Ground state of 6 logarithmic charges on the interval (−1, 1) beside 3 fixed charges

6 classical unit charges move on the interval (−1, 1), with the pair energy −ln|x − x′|. Each also has the energy U(x) = −3 ln|x + 1| − 5 ln|x| − 5 ln|x − 1|, from a charge 3 fixed at −1, a charge 5 fixed at 0 and a charge 5 fixed at 1. Find the lowest energy E₀, and how many charges lie on each side of 0.

Bounds, including the cost of any other n, are rounded outwards (lower ones down, upper ones up). Gaps come from the printed bounds.

With the order fixed, and the number n of charges left of 0, every term is convex, so the energy lies above its tangent plane and a stationary point is that sector's minimum. Following Stieltjes, let y = Π(x − x_i). The force on x_i from the other mobile charges is y″/(2y′), and must equal U′ = −3/(x + 1) − 5/x − 5/(x − 1). So (x³ − x)y″ + (26x² + 4x − 10)y′ vanishes at all 6 zeros of y, and is a multiple of y. The leading power fixes the factor as 186x + λ, with λ still free.

Moving 186xy to the left leaves a tridiagonal eigenvalue problem for λ:
1 ↦ −186x
x ↦ −160x² + 4x − 10
x² ↦ −132x³ + 8x² − 22x
x³ ↦ −102x⁴ + 12x³ − 36x²
x⁴ ↦ −70x⁵ + 16x⁴ − 52x³
x⁵ ↦ −36x⁶ + 20x⁵ − 70x⁴
x⁶ ↦ 24x⁶ − 90x⁵
The leading minors of λ minus this matrix, by the three-term recursion, are
λ
λ² − 4λ − 1860
λ³ − 12λ² − 5348λ + 14880
λ⁴ − 24λ³ − 9956λ² + 98064λ + 8660160
λ⁵ − 40λ⁴ − 14876λ³ + 321008λ² + 35456928λ − 217486080
λ⁶ − 60λ⁵ − 18976λ⁴ + 736128λ³ + 77821168λ² − 1407138240λ − 38085062400
λ⁷ − 84λ⁶ − 20776λ⁵ + 1321152λ⁴ + 108352336λ³ − 4314912192λ² − 119194191360λ + 1618696396800

The last has 7 real roots. Each gives a y with a different n, as isolating its zeros in interval arithmetic shows, so every sector is covered. Σx and E use the unrounded zeros.
λ | Σx | zeros | n | E, at least
−110.828 | −3.745 | −0.904, −0.813, −0.705, −0.581, −0.445, −0.298 | 6 | 44.2458
−69.683 | −2.602 | −0.892, −0.79, −0.667, −0.525, −0.363, 0.635 | 5 | 37.2927
−29.446 | −1.485 | −0.877, −0.76, −0.617, −0.444, 0.508, 0.704 | 4 | 34.362438
10.678 | −0.37 | −0.857, −0.718, −0.539, 0.41, 0.587, 0.747 | 3 | 35.2671
51.515 | 0.764 | −0.827, −0.648, 0.331, 0.491, 0.639, 0.777 | 2 | 39.9973
93.775 | 1.938 | −0.772, 0.27, 0.412, 0.549, 0.679, 0.801 | 1 | 48.6882
137.988 | 3.166 | 0.223, 0.347, 0.472, 0.594, 0.71, 0.821 | 0 | 61.6397
Each sector attains its E, so 34.362438 ≤ E₀ ≤ 34.362439, with n = 4. Any other n costs at least 0.90 more. For n = 4, y ≈ x⁶ + 1.485x⁵ − 0.2370x⁴ − 1.124x³ − 0.2597x² + 0.1922x + 0.06528.

Cluster bounds, for comparison. Averaging over all subsets of m charges, E is 30/(m(m − 1)) times the mean energy of a subset in the weaker field tU, with t = (m − 1)/5. The same equation gives a subset's minimum. The last column is the gap per pair, relative to the unit coupling.
m | t | best positions | minimum | factor | lower bound | gap
2 | 1/5 | −0.768, 0.627 | 1.39878 | 15 | 20.981 | 89%
3 | 2/5 | −0.839, −0.536, 0.632 | 5.61669 | 5 | 28.083 | 42%
4 | 3/5 | −0.834, −0.595, 0.46, 0.716 | 12.81845 | 5/2 | 32.046 | 15%
5 | 4/5 | −0.861, −0.704, −0.501, 0.489, 0.709 | 21.99893 | 3/2 | 32.998 | 9.1%